Handy–Bessis bounds for the potential 2/r + 0.5r⁴ (two dimensions, ℓ = 2)

A particle in two dimensions has H = p² + V(r), with V = 2/r + 0.5r⁴ and ħ = 2m = 1. Its angular momentum is ℓ = 2. Bound the lowest level of this sector, E₀.

Bounds, including derived ones, are rounded outwards (lower ones down, upper ones up). Widths come from the printed numbers.

The reduced radial function u obeys −u″ + Uu = Eu, with U = 3.75r⁻² + 2r⁻¹ + 0.5r⁴, and vanishes at the origin like r^(5/2). The lowest state has no node, so μₜ = ∫rᵗ Gu dr, with G = r^(5/2), are the moments of a positive measure. For a test function Gh, (H − E)Gh = GR with
  R = −h″ − 5r⁻¹h′ + (0.5r⁴ + 2r⁻¹ − E)h.
At E = E₀, ∫GRu dr = 0. Taking h = rᵗ gives
  0.5μₜ₊₄ − Eμₜ + 2μₜ₋₁ − t(t + 4)μₜ₋₂ = 0
With μ₀ = 1, in terms of E, μ₁, μ₋₁, μ₂ and μ₃,
  μ₄ = 2E − 4μ₋₁
  μ₅ = −4 + 2Eμ₁ + 10μ₋₁
  μ₆ = 24 − 4μ₁ + 2Eμ₂
  μ₇ = 42μ₁ − 4μ₂ + 2Eμ₃

Their Hankel matrix must be positive, also when weighted by r⁻¹. For instance,
  μ₂μ₄ − μ₃² = 2Eμ₂ − 4μ₂μ₋₁ − μ₃² ≥ 0
  μ₃μ₅ − μ₄² = −4E² − 4μ₃ + 16Eμ₋₁ + 2Eμ₁μ₃ + 10μ₃μ₋₁ − 16μ₋₁² ≥ 0
Where that fails, some h has R > 0, which the integral above forbids at E₀. At E = 7,
  h = r² − 5r + 6.5
  h′ = 2r − 5
  h″ = 2
  R = 0.5r⁶ − 2.5r⁵ + 3.25r⁴ − 7r² + 37r − 67.5 + 38r⁻¹
R is positive for r > 0, with minimum 0.41 at r ≈ 1.28. As h > 0 too, the local energy E + R/h exceeds E, and E₀ > 7 (Barta).
At E = 10,
  h = r⁴ − 7r³ + 15.5r² − 8r − 6.29
  h′ = 4r³ − 21r² + 31r − 8
  h″ = 12r² − 42r + 31
  R = 0.5r⁸ − 3.5r⁷ + 7.75r⁶ − 4r⁵ − 13.145r⁴ + 72r³ − 201r² + 258r − 139.1 + 27.42r⁻¹
R is positive for r > 0, with minimum 0.034 at r ≈ 1.83. Here h changes sign at r ≈ 2.18. Kept only where h < 0, so that hR < 0, the test function is a trial state of energy below E, so E₀ < 10.
The table has the best bounds found as more moments are used, each with an exactly checked h. Diagonalization guides the search for E. The interval's width is relative to the first excitation energy in this sector, E₁ − E₀ ≈ 7.50.

moments up to | matrix size | E₀ | width | seconds
r⁴ | 3 | ≥ 2.4 | — | 0.01
r⁶ | 4 | ≥ 7.5 | — | 0.02
r⁸ | 5 | [7.6, 9.8] | 0.29 | 0.02
r¹⁰ | 6 | [8.49, 8.99] | 0.067 | 0.02
r¹² | 7 | [8.637, 8.74] | 0.014 | 0.03
r¹⁴ | 8 | [8.672, 8.692] | 0.0027 | 0.04
r¹⁶ | 9 | [8.6822, 8.6857] | 4.7×10⁻⁴ | 0.06
r²⁰ | 11 | [8.683566, 8.68370] | 1.8×10⁻⁵ | 0.08
r²⁴ | 13 | [8.6835977, 8.6836026] | 6.5×10⁻⁷ | 0.1
r²⁸ | 15 | [8.68359858, 8.68359875] | 2.3×10⁻⁸ | 0.2

With moments up to r¹⁰: without the matrix weighted by r⁻¹, only E₀ ≥ 4.2 is found. Any positive factor may multiply both the measure and the test function, which changes the recursion. With moments up to r¹⁰, and factors scaled to the diagonalized state's size:

factor | E₀ | width
exp(−r) | [8.54, 8.92] | 0.051
exp(−2r) | [8.44, 8.77] | 0.044
exp(−6r) | [8.37, 9.7] | 0.18
exp(−0.3r²) | [8.637, 8.75] | 0.015
exp(−0.8r²) | [8.6804, 8.710] | 0.0039
exp(−2r²) | [−24.0, 9.8] | 4.5

With the factor exp(−0.8r²),
  R = −h″ + (3.2r − 5r⁻¹)h′ + (0.5r⁴ − 2.56r² + 9.6 + 2r⁻¹ − E)h
  0.5μₜ₊₄ − 2.56μₜ₊₂ + [3.2(t + 3) − E]μₜ + 2μₜ₋₁ − t(t + 4)μₜ₋₂ = 0
At E = 8.5,
  h = r⁴ − 9r³ + 23r² − 15r + 18.2
  h′ = 4r³ − 27r² + 46r − 15
  h″ = 12r² − 54r + 46
  R = 0.5r⁸ − 4.5r⁷ + 8.94r⁶ + 15.54r⁵ − 35.88r⁴ − 55.9r³ + 75.908r² + 170.5r − 285.98 + 111.4r⁻¹
R is positive for r > 0, with minimum 0.21 at r ≈ 1.56. Also h > 0, so E₀ > 8.5.
At E = 8.76,
  h = r⁴ − 2r³ + 0.2r² − 4r − 7.4
  h′ = 4r³ − 6r² + 0.4r − 4
  h″ = 12r² − 12r + 0.4
  R = 0.5r⁸ − r⁷ − 2.46r⁶ + 3.12r⁵ + 9.428r⁴ − 8.64r³ − 15.608r² + 26.24r − 16.616 + 5.2r⁻¹
R is positive for r > 0, with minimum 0.14 at r ≈ 1.98. Here h changes sign at r ≈ 2.79, so E₀ < 8.76.

moments up to | E₀ with this factor | width | seconds
r⁴ | ≥ 7.5 | — | 0.01
r⁶ | [8.1, 9.5] | 0.19 | 0.02
r⁸ | [8.53, 8.74] | 0.028 | 0.02
r¹⁰ | [8.6804, 8.710] | 0.0039 | 0.04
r¹² | [8.6804, 8.6844] | 5.3×10⁻⁴ | 0.06
r¹⁴ | [8.68339, 8.68386] | 6.3×10⁻⁵ | 0.06
r¹⁶ | [8.683576, 8.683641] | 8.7×10⁻⁶ | 0.07
r²⁰ | [8.68359849, 8.6835996] | 1.5×10⁻⁷ | 0.1

Together, these bounds put E₀ in [8.68359858, 8.68359875].

Let E* be the lowest level for ℓ = 3. With test functions r^(7/2) exp(−0.8r²) h,
  R = −h″ + (3.2r − 7r⁻¹)h′ + (0.5r⁴ − 2.56r² + 12.8 + 2r⁻¹ − E)h
  0.5μₜ₊₄ − 2.56μₜ₊₂ + [3.2(t + 4) − E]μₜ + 2μₜ₋₁ − t(t + 6)μₜ₋₂ = 0
  μ₄ = −25.6 + 2E − 4μ₋₁ + 5.12μ₂
  μ₅ = −4 − 32μ₁ + 2Eμ₁ + 14μ₋₁ + 5.12μ₃
  μ₆ = (−61920 + 6400E − 2500μ₁ − 12800μ₋₁ − 7616μ₂ + 1250Eμ₂)/625
At E = 11.45,
  h = r⁴ − 8r³ + 19r² − 14.9r + 14
  h′ = 4r³ − 24r² + 38r − 14.9
  h″ = 12r² − 48r + 38
  R = 0.5r⁸ − 4r⁷ + 6.94r⁶ + 13.03r⁵ − 27.49r⁴ − 47.456r³ + 55.41r² + 186.205r − 314.9 + 132.3r⁻¹
R is positive for r > 0, with minimum 0.11 at r ≈ 1.68. Also h > 0, so E* > 11.45.
At E = 11.75,
  h = r⁴ + 10r³ − 20r² − 32r − 45
  h′ = 4r³ + 30r² − 40r − 32
  h″ = 12r² + 60r − 40
  R = 0.5r⁸ + 5r⁷ − 12.56r⁶ − 41.6r⁵ + 42.55r⁴ + 190.42r³ − 53.8r² − 446r + 208.75 + 134r⁻¹
R is positive for r > 0, with minimum 1.3 at r ≈ 1.32. Here h changes sign at r ≈ 2.86, so E* < 11.75.
Moments up to r²⁰ put E* in [11.59514619, 11.5951472], and E* − E₀ in [2.91154744, 2.91154862].